A moment bootstrap for the Hubbard model on the two-leg ladder with flux π at n = 1

Spin-½ electrons move on an infinite one-dimensional lattice with sites A and B in each cell. Each cell's bonds, with the far end's cell offset in brackets, are of two types:
  α: A–A(1), with t = 1; B–B(1), with t = −1
  β (rungs): A–B, with t = 1
Each site has three bonds.

  H = −Σ_bonds t T_ij + Σ_sites (U/2) q_i²,

with T_ij = Σ_σ (c†_iσ c_jσ + h.c.) and q_i = n_i − 1. Here U = 1. There is n = 1 electron per site, and e is the ground-state energy per site. Which families of operators raise the lower bound on e most?

Bounds on e are rounded outwards (lower ones down, upper ones up). Gaps and percentages come from the rounded bounds.

For any operators O_a, the matrix ⟨O_a† O_b⟩ is positive semidefinite. The expectation values (moments) of a ground state averaged over the symmetries of H, particle–hole included, obey this. So the least energy of all symmetric moments that do, and that have the given density, is a lower bound, which a sum of squares certifies. Symmetries may change signs of c, so within a type a hopping on a bond of opposite t counts with a minus sign. Sites are named by position, so B1 is site B of cell 1. The equation of motion
  [c↑(A1), H] = −[c↑(A0) + c↑(B1) + c↑(A2)] + (n↓(A1) − ½) c↑(A1)
suggests which O to try.

Positive density matrices on single bonds, kept throughout, give e ≥ −2.760399. At that optimum the amplitudes g = ⟨c†_i↑ c_j↑⟩ around a site have Σg² = 3 × 0.4983² ≈ 0.745, above Pauli's limit ⟨n↑⟩(1 − ⟨n↑⟩) = 0.500 × 0.500 ≈ 0.250. Operators are taken from windows: those of radius 0 to 6, counted in bonds, around the site A0 hold 1, 4, 8, 12, 16, 20 and 24 sites. Taking as O every c_i and c†_i in the largest window gives −1.625470. That optimum has Σg² = 2 × 0.2727² + 0.2906² ≈ 0.233. The site is empty, spin up, spin down or doubly occupied with probabilities 0.04656, 0.45344, 0.45344 and 0.04656, for which Cauchy–Schwarz allows 0.45344(√0.04656 + √0.04656)² ≈ 0.084, so no state has these moments. Adding b_iσ = (2n_i,−σ − 1)c_iσ gives −1.447582. With windows of radius 0, 1, 2, 3, 5 and 6 this bound is −2.760399, −1.500002, −1.457428, −1.449841, −1.447700 and −1.447582.

Upper bounds come from trial states. Uncorrelated sites, filled at random so as to minimize just the on-site terms, have energy 0. A Hartree–Fock state with no appreciable local spins and about equal densities on all sites gives e ≤ −1.427609. Matrix-product states of bond dimension 16, 40 and 100 give e ≤ −1.419471, −1.438816 and −1.439995. A gap is the distance from a lower bound to −1.439995, relative to the energy 1.439995 gained over the uncorrelated sites.

Each round now tries every remaining family and keeps the best. One-site operators fill the window of radius 4, and the others that of radius 3, which has 15 bonds. Here a pair i, j is a bond; a triple i, j, k is any three connected sites; S is the spin. Adjoints and all spin components are included. The 4-site ρ is the density matrix of the sites A0 B0 A1 B1. A ground state also has ⟨[H, O]⟩ = 0, which is tried for number-conserving O of low degree whose equation needs no new moments. Trials above a size limit were skipped. Each entry is the rise of the rounded lower bound, in percent of the distance 0.007587 from −1.447582 to the upper bound, and 0 stands for anything under 0.05.
family | new moments at first | round 1 | round 2 | round 3 | round 4
{n_i, n_i², S_i, c†_i c_j} | 132 | 0 | 0 | 4.9 | kept
{c_i c_i, c_i c_j} | 52 | 0 | 0 | 4.1 | 0.2
q_i c_j | 77 | 48.8 | 2.9 | not tried | not tried
S_i c_j | 102 | 70.3 | kept | kept | kept
c†_i c_j c_j | 76 | 11.0 | 0.3 | not tried | not tried
S_i S_j | 52 | 0 | 0 | 0 | 0
{c†_i b_j, b†_i b_j} | 279 | 0 | 0 | not tried | not tried
S_i b_j | 102 | 43.3 | 9.9 | not tried | not tried
q_i b_j | 77 | 20.7 | 2.0 | not tried | not tried
c†_i c_j c_k | 963 | 27.0 | 10.7 | kept | kept
4-site ρ | 160 | 0 | 0.4 | 4.2 | 0.6
⟨[H, O]⟩ = 0 | 0 | 0 | 0.1 | 3.6 | 0.3
Once c†_i c_j c_k is in, the gain from {n_i, n_i², S_i, c†_i c_j} grows from 0% to 4.9%. Once c†_i c_j c_k is in, the gain from {c_i c_i, c_i c_j} grows from 0% to 4.1%. Most of what q_i c_j offered in round 1 is also supplied by S_i c_j. Most of what S_i b_j offered in round 1 is also supplied by S_i c_j.

In the ladder each row adds to those above it. The last columns are some uncertified means at one optimum. Sums and limits use their unrounded values.
added | moments | largest matrix | seconds for this solve alone | lower bound | gap | q_i² | T_ij on α | T_ij on β | S_i·S_j on α | S_i·S_j on β | Σg² | its Cauchy–Schwarz limit
bonds only | 13 | 4 | <0.1 | −2.760399 | 92% | 0.459 | 1.993 | 1.993 | −0.406 | −0.406 | 0.745 | 0.248
c_i | 23 | 24 | <0.1 | −1.625470 | 13% | 0.093 | 1.091 | 1.162 | −0.660 | −0.680 | 0.233 | 0.084
b_i | 45 | 48 | <0.1 | −1.447582 | 0.53% | 0.421 | 1.026 | 1.264 | −0.267 | −0.317 | 0.231 | 0.244
S_i c_j | 147 | 78 | 0.1 | −1.442247 | 0.16% | 0.442 | 1.028 | 1.271 | −0.120 | −0.184 | 0.233 | 0.247
c†_i c_j c_k | 1382 | 234 | 11 | −1.441437 | 0.10% | 0.445 | 1.028 | 1.272 | −0.117 | −0.181 | 0.233 | 0.247
{n_i, n_i², S_i, c†_i c_j} | 1467 | 234 | 12 | −1.441067 | 0.074% | 0.446 | 1.028 | 1.273 | −0.117 | −0.181 | 0.233 | 0.247
4-site ρ | 1588 | 234 | 14 | −1.441022 | 0.071% | 0.446 | 1.028 | 1.273 | −0.117 | −0.181 | 0.233 | 0.247
A spin with three neighbours has Σ_j S_i·S_j ≥ −1.25. In the row 'b_i', a site holds a spin with probability 0.580, which allows −0.725, yet the sum is −0.850. The later rows respect this to 0.01.

From the bound −1.441022 after round 4, leaving out c_i costs 0.042190; b_i costs 0.006694; S_i c_j costs 0.002793; c†_i c_j c_k costs 0.001195; {n_i, n_i², S_i, c†_i c_j} costs 0.000096; 4-site ρ costs 0.000045.

Result: −1.441022 ≤ e ≤ −1.439995, a gap of 0.071%.